An infinite checkered ladder of HgSe, with a cell of 9.9 bohr and model ions

The chain runs along x with period a = 9.9 bohr, and each cell holds Hg at (0, 2.5, 0), (1/2, −2.5, 0) and Se at (0, −2.5, 0), (1/2, 2.5, 0), given as (x/a, y, z) with y and z in bohr. The atoms are clamped model ions, with Z = 2, r_c = 1 for Hg, and Z = 6, r_c = 0.85 for Se. They repel as point charges, and attract an electron by −Z[erf(2r/r_c + 2) + erf(2r/r_c − 2)]/2r. Electrons, N = 16 per cell, move in all of three-dimensional space with kinetic energy p²/2 and repulsion 1/r (atomic units). Bound the ground-state energy per cell, e, in the limit of long periodic supercells. Then do the same for a second geometry (alternating linear chain), with N = 8. That chain runs along x with period a = 9.4 bohr, and each cell holds Hg at (0, 0, 0) and Se at (1/2, 0, 0), given as (x/a, y, z) with y and z in bohr.

Bounds are rounded outwards (lower ones down, upper ones up). Gaps, percentages and bounds on energy differences come from the printed numbers.

From below. Replace the repulsion by erf(r/s)/r with s = 1.6, which is smaller and has a positive Fourier transform. Its energy then lies above its tangent at any reference charge (Onsager). Neutralize each ion by Gaussian clouds ∝ exp(−r²/w²), with the charges Hg 2 (w = 2.8); Se 6 (w = 1.7). The electrons become independent, and a cloud of charge q adds q erf(r/√(w² + s²))/r to its ion's potential, which makes it short-ranged:

r | 0.5 | 1 | 2 | 3 | 4
Hg | 0.38 | −0.32 | −0.38 | −0.13 | −0.040
Se | 1.4 | −1.4 | −0.68 | −0.14 | −0.023

The constants per cell are −N/(s√π) = −5.642 for the electrons' self-energy, −15.123 for the clouds', and 0.814 from the leftover repulsions Σqq′ erfc(d/√(w² + w′² + s²))/d between sites at distance d. They come from these pairs, at unrounded d:

pair | d | number per cell | energy
Hg–Se | 4.950 | 4 | 0.532
Hg–Se | 5.000 | 2 | 0.252
Hg–Hg | 7.036 | 2 | 0.023
Se–Se | 7.036 | 2 | 0.006
others | – | – | 0.0009

Neumann walls can only lower the levels, so cut space at a centred tube of cross-section 17 × 12. Outside it the potential exceeds −0.0063, so nothing there lies below the Fermi level, −0.144. Each screened ion's potential is negative from the walls on, so adding its mirror images lowers the potential inside and makes it periodic. Those bands are certified with 4551 cosine and plane waves, where a Schur complement for the others costs 0.024, and on 13 k-points, where concavity in k costs 0.0048. With both allowances they sum to at least −4.710, and the occupied ones, with all but the farthest waves' part of that complement, are:

band | parity | near k = 0 | sampled range | electrons | energy
1 | even in z | −0.611 | −0.611 to −0.602 | 2 | −1.216
2 | even in z | −0.595 | −0.602 to −0.595 | 2 | −1.196
3 | even in z | −0.232 | −0.263 to −0.232 | 2 | −0.502
4 | even in z | −0.215 | −0.262 to −0.215 | 2 | −0.477
5 | even in z | −0.189 | −0.189 to −0.163 | 2 | −0.355
6 | even in z | −0.188 | −0.188 to −0.159 | 2 | −0.339
7 | odd in z | −0.169 | −0.169 to −0.153 | 2 | −0.326
8 | odd in z | −0.144 | −0.153 to −0.144 | 2 | −0.293
The energies total −4.704. Concavity, the farthest waves and rounding take off another 0.006.

From above. Take Bloch orbitals that vanish on the walls (3986 waves, periodic parts frozen around each of 5 k-points). Confining the electric field to the tube can only raise its energy (Thomson), which bounds the electrostatics by an Ewald sum over mirror images, whose cores only repel. The freezing damps exchange at separation r by no more than a factor 1 − (r/27)², and what lies beyond is negative and dropped.

trial state | kinetic | ions and Hartree ≤ | exchange ≤ | e ≤ | time
unpolarized | 6.773 | −22.753 | −4.344 | −20.32 | 8 s

The lower bound depends on the clouds as follows, each with its own s. The sums list the three constants in the order above, and gaps are relative to the trial state's exchange energy.

clouds | s | constants + bands | e ≥ | gap to −20.32, over 4.344 | time
points (w = 0) | 2.4 | −3.761 − 18.806 + 0.050 − 4.479 | −27.00 | 154% | 14 s
Hg 2 (w = 2.8); Se 6 (w = 1.7) | 1.6 | −5.642 − 15.123 + 0.814 − 4.710 | −24.67 | 100% | 13 s

At fixed clouds, s trades two losses, measured here in the best trial state: the dropped repulsion erfc(r/s)/r, mirror images included, and the energy of the density's fluctuations about its mean.

s | dropped repulsion | fluctuations | constants + bands | e ≥
0.72 | 0.366 | 8.51 | −12.538 − 17.308 + 0.542 − 1.150 | −30.46
1.1 | 0.856 | 4.50 | −8.206 − 16.463 + 0.630 − 2.024 | −26.07
1.6 | 1.78 | 2.38 | −5.642 − 15.123 + 0.814 − 4.710 | −24.67
2 | 2.69 | 1.57 | −4.514 − 14.007 + 1.020 − 7.609 | −25.11
2.4 | 3.69 | 1.10 | −3.761 − 12.933 + 1.287 − 10.710 | −26.12

The walls can also be moved in. The spreads are the electrons' uncertified rms y and z.

tube | potential outside ≥ | e ≥ (Neumann) | spread | e ≤ (Dirichlet) | spread
12 × 7 | −0.26 | −25.56 | some at the floor | −19.78 | 2.72, 1.22
15 × 10 | −0.029 | −24.69 | 2.77, 1.39 | −20.28 | 2.81, 1.37
17 × 12 | −0.0063 | −24.67 | 2.75, 1.37 | −20.32 | 2.83, 1.41

So −24.67 ≤ e ≤ −20.32, a gap of 0.272 per electron. Per cell it is 100% of the trial exchange energy and 21% of the upper bound's size. Narrowing the tube to 12 × 7 costs 0.89 below and 0.54 above, and there the proved floor outside, which is not sharp, limits the Fermi level. At s = 1.6 the two losses make up 40.9% and 54.7% of the gap, and the band sum's allowances 0.7%, which leaves 3.7% for the rest.

The second chain. With s = 1.7 and the clouds Hg 2 (w = 3.1); Se 6 (w = 1.6), the pair terms include 0.443 from 2 Hg–Se at 4.700 and 0.002 from 1 Hg–Hg at 9.400. In a tube of 12 × 12, the floor outside is −0.0058 and the bands fill to −0.161:

band | parity | near k = 0 | sampled range | electrons | energy
1 | even in y, even in z | −0.616 | −0.616 to −0.614 | 2 | −1.229
2 | even in y, even in z | −0.241 | −0.290 to −0.241 | 2 | −0.536
3 | even in y, odd in z | −0.168 | −0.168 to −0.161 | 2 | −0.329
4 | odd in y, even in z | −0.168 | −0.168 to −0.161 | 2 | −0.329
The energies total −2.423. Concavity, the farthest waves and rounding take off another 0.004.

trial state | kinetic | ions and Hartree ≤ | exchange ≤ | e ≤ | time
unpolarized | 3.400 | −11.359 | −2.181 | −10.14 | 5 s

clouds | s | constants + bands | e ≥ | gap to −10.14, over 2.181 | time
points (w = 0) | 2.4 | −1.881 − 9.403 + 0.029 − 2.220 | −13.48 | 153% | 6 s
Hg 2 (w = 3.1); Se 6 (w = 1.6) | 1.7 | −2.655 − 7.656 + 0.445 − 2.427 | −12.30 | 99% | 6 s

s | dropped repulsion | fluctuations | constants + bands | e ≥
0.77 | 0.210 | 3.86 | −5.862 − 9.005 + 0.322 − 0.556 | −15.11
1.2 | 0.508 | 1.95 | −3.761 − 8.427 + 0.367 − 1.068 | −12.89
1.7 | 0.988 | 1.06 | −2.655 − 7.656 + 0.445 − 2.427 | −12.30
2.1 | 1.44 | 0.710 | −2.149 − 7.044 + 0.527 − 3.912 | −12.58
2.5 | 1.91 | 0.502 | −1.805 − 6.471 + 0.624 − 5.451 | −13.11

tube | potential outside ≥ | e ≥ (Neumann) | spread | e ≤ (Dirichlet) | spread
7 × 7 | −0.16 | −12.59 | 1.42, 1.42 | −9.70 | 1.19, 1.19
10 × 10 | −0.022 | −12.32 | 1.39, 1.39 | −10.02 | 1.35, 1.35
12 × 12 | −0.0058 | −12.30 | 1.37, 1.37 | −10.14 | 1.41, 1.41

So −12.30 ≤ e ≤ −10.14, a gap of 0.270 per electron. Per formula unit (2 in the first cell and 1 in the second), the second energy minus the first lies between −2.14 and 2.20, though the upper bounds alone differ by 0.02.